Choosing moments to bound the energy of a C₁₁H₁₁ radical with one square in the Hubbard model

The molecule is C₁₁H₁₁, with the SMILES [CH2]C(=C)C(=C)C(=C)C1=CC=C1. Its 11 carbons, numbered in that order, have one π orbital each, and the 11 bonds are 1–2–3, 4–5, 6–7, 8–9–10–11, 2–4, 4–6, 6–8 and 8–11. The Hamiltonian is H = −t Σ hᵢⱼ + U Σ nᵢ↑nᵢ↓, where hᵢⱼ = Σσ (c†ᵢσ cⱼσ + h.c.) hops along a bond. Here t = 1 and U = 1, so energies are in units of t.

E₀ is the lowest energy of this finite lattice model with 11 π electrons. Which of nine families of constraints raise a lower bound on it most cheaply?

Bounds are rounded outwards (lower ones down, upper ones up). Unless stated otherwise, gaps and percentages come from the printed numbers.

The Hückel levels are ±2.319, ±1.916, ±1.249, ±0.624 and 0 (three times), so 11 free electrons leave an open shell, with three in the three orbitals at 0, at a total of −12.22. With the interaction, the best determinant found gives E₀ ≤ −9.857497, and a Lanczos vector of spin 1/2 over 213,444 determinants gives E₀ ≤ −10.036041. Their difference, 0.178544, serves as the correlation energy.

A ground state chosen with total Sᶻ = ½ makes the matrix ⟨A†B⟩ positive semidefinite for A, B in any list of operators, and has ⟨A†(Σnᵢ − 11)⟩ = ⟨A†(Sᶻ − ½)⟩ = 0, so the least ⟨H⟩ under these conditions is a lower bound. The first list has 1, cᵢσ, nᵢ, nᵢ↑nᵢ↓, cᵢ↑cᵢ↓, the spins Sᵢ and their adjoints. Averaging over particle–hole conjugation and the four permutations of the atoms that preserve H leaves 320 unknown moments, and the bound is −12.216961, which up to rounding is no better than dropping the interaction. No state has the optimal moments found. They make atom 4 empty, single and double with probabilities p₀ = 0.000, p₁ = 1.000 and p₂ = 0.000, for which Cauchy–Schwarz limits √(⟨h₂₄⟩² + ⟨h₄₅⟩² + ⟨h₄₆⟩²) to √(8p₁)(√p₀ + √p₂) = 0.00, yet they have √(0.711² + 1.710² + 0.748²) = 2.00.

At atom 2 the equations of motion are
  [c₂↑, H] = −c₁↑ − c₃↑ − c₄↑ + n₂↓c₂↑,
  [n₂↓c₂↑, H] = n₂↓c₂↑ − (n₂↓c₁↑ − S⁻₂c₁↓ + c†₁↓c₂↑c₂↓) − (n₂↓c₃↑ − S⁻₂c₃↓ + c†₃↓c₂↑c₂↓) − (n₂↓c₄↑ − S⁻₂c₄↓ + c†₄↓c₂↑c₂↓).
They suggest some of these nine candidates, each taken together with adjoints, spin-rotated images and i ↔ j:
- Hubbard operators: nᵢ↓cᵢ↑ on the 11 atoms
- bond hops: c†ᵢσ cⱼσ′ on the 11 bonds
- spin-dressed electrons: Sᶻᵢcⱼ↑ + S⁻ᵢcⱼ↓ on the 11 bonds
- charge-dressed electrons: nᵢcⱼ↑ on the 11 bonds
- spin-3/2 operators: S⁺ᵢcⱼ↓ on the 11 bonds
- assisted hops: Σσ (nᵢ,−σ − ½)c†ᵢσ cⱼσ on the 11 bonds
- distant spin dressings: Sᶻᵢcₖ↑ + S⁻ᵢcₖ↓ on the 13 pairs i, k two bonds apart
- three-site operators: the spin-½ parts of c†cc, one factor per atom, on the 15 connected triples
- two-site density matrices: ρ ⪰ 0 on the 11 bonds

Each round tries every candidate left. The table gives the share of the remaining gap that it closes, and in brackets the moments that it adds. Of those that close at least 2% and a third of the round's largest share, the best per added moment is kept. A row ends when its family is kept, and too large means over 3500 moments. We stop after six rounds. Figures for sets whose bounds aren't printed use unrounded values.

candidate | round 1 | round 2 | round 3 | round 4 | round 5 | round 6
Hubbard operators | 83% (112) | 75% (88)
bond hops | 65% (418) | 48% (402) | 2% (402) | 9% (348) | 1% (291) | 8% (258)
spin-dressed electrons | 0% (279) | 45% (255) | 69% (373)
charge-dressed electrons | 53% (258) | 29% (234) | 12% (352) | 12% (521) | 7% (739)
spin-3/2 operators | 0% (404) | 6% (380) | 0.4% (498) | 13% (577) | 1% (725) | 1% (881)
assisted hops | 39% (371) | 18% (347) | 0% (347) | <0.1% (347) | 0% (347) | 0.1% (293)
distant spin dressings | 0% (354) | 7% (354) | 69% (469) | 52% (762)
three-site operators | 0% (2089) | 11% (2089) | 13% (2527) | too large | too large | too large
two-site density matrices | 34% (24)

round | added | moments | largest block | seconds for the kept set | E₀ ≥ | gap/correlation energy
1 | two-site density matrices | 344 | 18 | 0.7 | −11.471981 | 804%
2 | Hubbard operators | 432 | 18 | 0.7 | −10.401540 | 205%
3 | spin-dressed electrons | 805 | 34 | 1.5 | −10.151172 | 64%
4 | distant spin dressings | 1567 | 54 | 6.5 | −10.090824 | 31%
5 | charge-dressed electrons | 2306 | 70 | 16 | −10.086920 | 28%
6 | bond hops | 2564 | 70 | 22 | −10.082816 | 26%

The spin-dressed electrons work together with the two-site density matrices: they raise the bound by under 0.001 in round 1, but by 0.643 in round 2. Once the spin-dressed electrons are in, the gain from distant spin dressings falls from 0.251 to 0.060348. Leaving one family out of the final set multiplies its gap by 1.01 (two-site density matrices), 3.7 (Hubbard operators), 1.83 (spin-dressed electrons), 1.98 (distant spin dressings), 1.16 (charge-dressed electrons) and 1.09 (bond hops).

Here are some uncertified moments of the optima found, beside the symmetry-averaged trial state's. Spin correlations are left out where the energy needn't fix them yet.

moment | round 1 | round 2 | round 6 | trial state
⟨n₁↑n₁↓⟩ | 0.062 | 0.101 | 0.141 | 0.143
⟨n₂↑n₂↓⟩ | 0.062 | 0.213 | 0.218 | 0.219
⟨n₄↑n₄↓⟩ | 0.095 | 0.199 | 0.212 | 0.213
⟨n₅↑n₅↓⟩ | 0.095 | 0.168 | 0.185 | 0.193
⟨n₆↑n₆↓⟩ | 0.064 | 0.206 | 0.216 | 0.219
⟨h₁₂⟩ | 1.271 | 1.292 | 1.286 | 1.290
⟨h₂₄⟩ | 0.852 | 0.725 | 0.722 | 0.709
⟨h₄₅⟩ | 1.565 | 1.630 | 1.645 | 1.665
⟨h₄₆⟩ | 0.896 | 0.764 | 0.762 | 0.742
⟨h₆₇⟩ | 1.330 | 1.431 | 1.430 | 1.454
⟨S₁·S₂⟩ | – | – | −0.213 | −0.214
⟨S₂·S₄⟩ | – | – | −0.060 | −0.056
⟨S₄·S₅⟩ | – | – | −0.335 | −0.338
⟨S₄·S₆⟩ | – | – | −0.065 | −0.062

The mean occupations per one-electron orbital, each rounded on its own, are:

level | round 1 | round 2 | round 6 | trial state
−2.319 | 1.996 | 1.995 | 1.988 | 1.988
−1.916 | 1.994 | 1.992 | 1.986 | 1.985
−1.249 | 1.999 | 1.981 | 1.978 | 1.976
−0.624 | 1.991 | 1.927 | 1.948 | 1.956
0.000 | 1.000 | 1.000 | 1.000 | 1.000
0.624 | 0.009 | 0.073 | 0.052 | 0.044
1.249 | 0.001 | 0.019 | 0.022 | 0.024
1.916 | 0.006 | 0.008 | 0.014 | 0.015
2.319 | 0.004 | 0.005 | 0.011 | 0.012

With the multipliers checked in interval arithmetic, the families kept give −10.082816 ≤ E₀ ≤ −10.036041. For other values of U, here is the bracket with the first list and Hubbard operators, and the share of it that one more family closes. Families that would need 1800 moments or more in the original model are left out.

U | 2 | 4 | 8 | 16
E₀ ≤ | −8.294 | −5.872 | −3.482 | −1.847
E₀ ≥ | −8.951 | −6.855 | −4.483 | −2.540
bond hops | 3% | 5% | 4% | 4%
spin-dressed electrons | 67% | 64% | 63% | 65%
charge-dressed electrons | 11% | 13% | 16% | 16%
spin-3/2 operators | 0.1% | 0.3% | 0.3% | 1%
assisted hops | 0% | 0% | 0% | 0.5%
distant spin dressings | 61% | 46% | 28% | 14%
two-site density matrices | 0% | 0% | 0.3% | 1%